First hole band in a continuum model of alternately twisted trilayer MoS₂ at 3.7°, with a 10 meV bias

Take a moiré period of 4.9 nm and a mass of 0.55 mₑ, rounded so that a wave p = (h, j), in reciprocal vectors 60° apart, costs 152|p|² = 152(h² + hj + j²) meV. Summing over g = (1, 0), (−1, 1), (0, −1), and with illustrative couplings, one valley's holes see −30 Σ cos(g·r + 75°) + 5 in layer 1, −60 Σ cos(g·r − 75°) in layer 2 and −30 Σ cos(g·r + 75°) − 5 in layer 3. Tunnelling out of layer 2 multiplies by −24 Σ exp(iq·r), over q = (−1/3, −1/3), (2/3, −1/3), (−1/3, 2/3). Bloch vector k has p = k + G + K in layers 1 and 3 and k + G − K in layer 2, with K = (1/3, 1/3). G is any reciprocal vector. With bands E₁(k) ≤ E₂(k) ≤ …, bound the first one's width W and the gap Δ = min E₂ − max E₁, and test whether the band is topological.

Bounds not marked as approximate are rounded outwards (lower ones down, upper ones up), scaled squared distances up and margins down. Percentages and bounds on W and Δ come from the printed numbers.

The potential is at least −127.3 and the tunnelling at most 101.9 in norm, so H ≥ 152|p|² − 229.2. Using that on the waves beyond a cutoff, in the Schur complement, gives a lower matrix to set against Ritz's. At Γ and ±K, combine each wave with its turns by 120°, which takes (1, 0) to (−1, 1), and by 240°, weighted by 1, ωᵐ and ω²ᵐ, with ω = exp(2πi/3). H conserves this rotation index m, and the waves with |p|² ≤ 1/3 give these small matrices:

k | m | layer: diagonal entry | size of coupling | lowest level ≤ | with more waves
Γ | 0 | 1: 152/3 + 5 − 30 cos 75° ≈ 47.90; 2: 152/3 − 60 cos 75° ≈ 35.14; 3: 152/3 − 5 − 30 cos 75° ≈ 37.90 | 48, 48 | −29.1 | [−40.4, −40.3]
Γ | 1 | 1: 152/3 + 5 − 30 cos 195° ≈ 84.64; 2: 152/3 − 60 cos 195° ≈ 108.62; 3: 152/3 − 5 − 30 cos 195° ≈ 74.64 | 24, 24 | 56.5 | [22.4, 22.5]
Γ | 2 | 1: 152/3 + 5 − 30 cos 315° ≈ 34.45; 2: 152/3 − 60 cos 315° ≈ 8.24; 3: 152/3 − 5 − 30 cos 315° ≈ 24.45 | 24, 24 | −16.9 | [−23.3, −23.2]
K | 0 | 1: 152/3 + 5 − 30 cos 75° ≈ 47.90; 2: 0; 3: 152/3 − 5 − 30 cos 75° ≈ 37.90 | 24√3, 24√3 | −41.2 | [−61.9, −61.8]
K | 1 | 1: 152/3 + 5 − 30 cos 315° ≈ 34.45; 3: 152/3 − 5 − 30 cos 315° ≈ 24.45 | 0 | 24.5 | [10.2, 10.3]
K | 2 | 1: 152/3 + 5 − 30 cos 195° ≈ 84.64; 3: 152/3 − 5 − 30 cos 195° ≈ 74.64 | 0 | 74.7 | [36.9, 37.0]
−K | 0 | 1: 5; 2: 152/3 − 60 cos 75° ≈ 35.14; 3: −5 | 24√3, 24√3 | −44.1 | [−56.1, −56.0]
−K | 1 | 2: 152/3 − 60 cos 315° ≈ 8.24 | – | 8.3 | [−16.0, −15.9]
−K | 2 | 2: 152/3 − 60 cos 195° ≈ 108.62 | – | 108.7 | [44.7, 44.8]

In the whole zone |k| ≤ 1/√3, and one lower matrix serves for all levels below 12 if the omitted waves lie higher:

waves | omitted waves at least | upper − lower for E₁ and E₂ at the corners
36 | 152(√(13/3) − 1/√3)² − 229.2 ≈ 115 | up to about 6.8
63 | 152(√(19/3) − 1/√3)² − 229.2 ≈ 342 | up to about 0.12
108 | 152(√(31/3) − 1/√3)² − 229.2 ≈ 828 | up to about 0.00061

The rotations and a mirror with complex conjugation leave 1/6 of the zone, a triangle with corners Γ = (0, 0), K′ = (2/3, −1/3) and K = (1/3, 1/3) (K′ is equivalent to −K). Cut it into cells, and let μ ≤ E₁ be the lower matrix's least eigenvalue. For any point c, μ − 152|k − c|² is concave in k, so its least value at the corners bounds the whole cell. With rounded entries, four triangles give E₁ ≥ −67.2:

corners | μ there | c | 152 × squared distance to c | least difference
Γ, (1/3, −1/6), (1/6, 1/6) | −40.4, −51.9, −54.8 | (0.23, 0.04) | 9.7, 4.9, 1.9 | −56.8
(1/6, 1/6), (1/3, −1/6), K | −54.8, −51.9, −61.9 | (0.33, 0.15) | 3.7, 15.1, 5.3 | −67.2
(1/3, −1/6), (1/2, 0), K | −51.9, −57.7, −61.9 | (0.33, 0.15) | 15.1, 4.0, 5.3 | −67.2
(1/3, −1/6), K′, (1/2, 0) | −51.9, −56.1, −57.7 | (0.56, −0.15) | 8.5, 3.9, 2.6 | −60.4

From above, freeze each cell's lowest state at its centre. Its energy is convex in k, so the corners prove E₁ ≤ −35.3:

corners | frozen state's energy there
Γ, (1/6, −1/12), (1/6, 1/6) | −35.3, −42.1, −49.7
(1/6, −1/12), (1/3, −1/6), (1/6, 1/6) | −43.3, −48.1, −47.8
(1/6, 1/6), (1/3, −1/6), K | −53.7, −39.0, −56.5
(1/3, −1/6), K′, K | −46.6, −44.6, −43.5

E₂ is bounded from below like E₁, after adding to the lower matrix a large multiple of the projector on the centre's lowest state, which has rank one. Conversely, E₁ ≤ −61.838 at K, E₁ ≥ −40.384 at Γ and E₂ ≤ −23.214 at Γ, so Δ ≤ 17.170 and W ≥ 21.454. The slack is the distance to that, as a share of it. Now bisect the worst cell repeatedly, each half keeping its parent's bound if that is better. Here the corner values and distances aren't rounded.

triangles, at most | min E₁ ≥ | max E₁ ≤ | min E₂ ≥ | W ≤ | slack | time
4 | −67.0 | −35.3 | −26.4 | 31.7 | 48% | 0.4 s
16 | −61.875 | −40.368 | −23.222 | 21.507 | 0.25% | 1.5 s

So 21.454 ≤ W ≤ 21.507 and 17.146 ≤ Δ ≤ 17.170 meV. The band is isolated, with Δ/W ≥ 0.79, and has m = 0, 0 and 0 at Γ, K and −K. Up to sign, their sum is the Chern number modulo 3, so that is a multiple of 3, perhaps zero.

As the bias (half of which is added to layer 1, and half taken from the last layer) varies from its 10 meV, these are the lowest state's m and the least margin by which it lies below the next:

bias | Γ | K | −K
0 | 0, by 17 | 0, by 73 | 0, by 39
5 | 0, by 17 | 0, by 73 | 0, by 39
15 | 0, by 17 | 0, by 70 | 0, by 40
40 | 0, by 17 | 0, by 61 | 0, by 44
80 | 0, by 16 | 0, by 45 | 0, by 55